Lowest level of a polyomino of 16 squares with repulsive walls

· · · A B C
D E F G H ·
I J K L · ·
M N O · · ·
P · · · · ·

In the union of these 16 unit squares, a particle has the energy ∫|∇ψ|² + ∮αψ², so that ∂ψ/∂n + αψ = 0 on the boundary. Here α = 1 on every wall. Bound the lowest eigenvalue λ, in the continuum. How does λ respond to a change of one wall?

Bounds are rounded outwards (lower ones down, upper ones up). Gaps come from the printed bounds.

A constant ψ gives λ ≤ (1×22)/16 = 11/8. Along a straight run of squares, the energy per unit probability is at least the lowest level of an interval with the same length and end coefficients.

direction | runs | length | α at the ends | level ≥
along x | ABC, MNO | 3 | 1, 1 | 0.4340
along x | DEFGH | 5 | 1, 1 | 0.2087
along x | IJKL | 4 | 1, 1 | 0.2899
along x | P | 1 | 1, 1 | 1.7070
along y | AGL, EJN, FKO | 3 | 1, 1 | 0.4340
along y | BH | 2 | 1, 1 | 0.7401
along y | C | 1 | 1, 1 | 1.7070
along y | DIMP | 4 | 1, 1 | 0.2899

No square's two runs are cheaper than D's, so slicing gives λ ≥ 0.4986.

From above, try a piecewise bilinear ψ with these corner values:

 ·  ·  ·  3  5  3  1
 6 10 11  9  9  4  1
10 17 19 16  8  3  ·
 9 17 18 12  5  ·  ·
 6  9 10  6  ·  ·  ·
 3  2  ·  ·  ·  ·  ·

Summed over A to P, ∫|∇ψ|² = (160 + 120 + 40 + 372 + 352 + 376 + 214 + 156 + 340 + 16 + 168 + 412 + 388 + 390 + 448 + 172)/6 = 2062/3 and ∫ψ² = (1600 + 1050 + 202 + 4344 + 7486 + 6994 + 4060 + 1374 + 6490 + 11350 + 9588 + 3988 + 3970 + 6756 + 4984 + 982)/36 = 37609/18. The integral of ψ² is 1038 where α = 1. So λ ≤ 31056/37609 ≤ 0.8258.

Hersch's method gives each shared edge its own number p, and adds p∫ψ² over that edge to the energy on one side and −p∫ψ² on the other, which changes nothing in total. Each square then separates into intervals with these Robin coefficients at their ends (α at walls), and λ is at least the lowest square's level. The table gives each interval's two coefficients and its ground state, with rounded constants and coordinates measured within the square, and adds up the exact levels, each rounded down.

square | x ends: ground state | y ends: ground state | level ≥
A | (1, 0.281): cos(1.03x − 0.77) | (−0.663, 1): sinh(0.542(1−y) + 0.61) | 1.0691 − 0.2937 = 0.7754
B | (−0.281, 0.97): sin(0.581(1−x) + 0.54) | (−0.223, 1): sin(0.661(1−y) + 0.58) | 0.3371 + 0.4372 = 0.7743
C | (−0.97, 1): sinh(0.965(1−x) + 2.0) | (1, 1): cos(1.31y − 0.65) | −0.9313 + 1.7070 = 0.7757
D | (1, −0.297): sin(0.572x + 0.52) | (−0.216, 1): cos(0.669y + 0.31) | 0.3275 + 0.4474 = 0.7749
E | (0.297, 0.025): cos(0.545x − 0.50) | (−0.195, 1): cos(0.691y + 0.28) | 0.2969 + 0.4775 = 0.7744
F | (−0.025, 0.238): cos(0.439x + 0.057) | (−0.12, 1): cos(0.763y + 0.16) | 0.1931 + 0.5822 = 0.7753
G | (−0.238, 0.629): cos(0.462x + 0.48) | (0.019, 0.663): cos(0.750y − 0.025) | 0.2131 + 0.5618 = 0.7749
H | (−0.629, 1): sinh(0.480(1−x) + 0.52) | (1, 0.223): cos(1.00y − 0.78) | −0.2300 + 1.0056 = 0.7756
I | (1, −0.287): sin(0.585x + 0.53) | (0.233, 0.216): cos(0.658y − 0.34) | 0.3426 + 0.4326 = 0.7752
J | (0.287, 0.076): cos(0.585x − 0.46) | (0.254, 0.195): cos(0.657y − 0.37) | 0.3424 + 0.4319 = 0.7743
K | (−0.076, 0.465): cos(0.559x + 0.14) | (0.376, 0.12): cos(0.680y − 0.51) | 0.3122 + 0.4622 = 0.7744
L | (−0.465, 1): sin(0.244(1−x) + 0.24) | (1, −0.019): cos(0.846y − 0.87) | 0.0593 + 0.7159 = 0.7752
M | (1, −0.271): sin(0.606x + 0.54) | (0.97, −0.233): sin(0.639y + 0.58) | 0.3666 + 0.4079 = 0.7745
N | (0.271, 0.129): cos(0.619x − 0.41) | (1, −0.254): sin(0.626y + 0.56) | 0.3825 + 0.3919 = 0.7744
O | (−0.129, 1): cos(0.755x + 0.17) | (1, −0.376): sin(0.453y + 0.42) | 0.5698 + 0.2048 = 0.7746
P | (1, 1): cos(1.31x − 0.65) | (1, −0.97): sinh(0.965y + 2.0) | 1.7070 − 0.9313 = 0.7757

Hence λ ≥ 0.7743, set by B and J. Subdividing tightens this. Each row below uses the optimal p on its grid for the lower bound, and Rayleigh–Ritz with piecewise biquadratic functions for the upper one. Graded parts grow as 1:3:5:… from both ends.

parts per side | numbers p | functions | lower | upper | gap/upper | time
1 | 21 | 87 | 0.7748 | 0.7838 | 1.1% | 8 ms
2 equal | 106 | 301 | 0.7798 | 0.7830 | 0.41% | 20 ms
4 graded | 468 | 1113 | 0.78168 | 0.78267 | 0.13% | 40 ms
8 graded | 1960 | 4273 | 0.78235 | 0.78262 | 0.034% | 0.1 s
16 graded | 8016 | 16737 | 0.782538 | 0.782606 | 0.0087% | 0.7 s

With a single wall changed, the same two methods give these enclosures of λ, for seven of the 14 walls.

wall | α | lower | upper
bottom of C | 1 → 0 | 0.7781 | 0.7783
bottom of P | 1 → 0 | 0.7750 | 0.7753
right of C | 1 → 0 | 0.7807 | 0.7809
left of A | 1 → 0 | 0.7558 | 0.7560
top of ABC | 1 → 0 | 0.7136 | 0.7139
right of P | 1 → 0 | 0.7646 | 0.7648
top of DEF | 1 → 0 | 0.5398 | 0.5401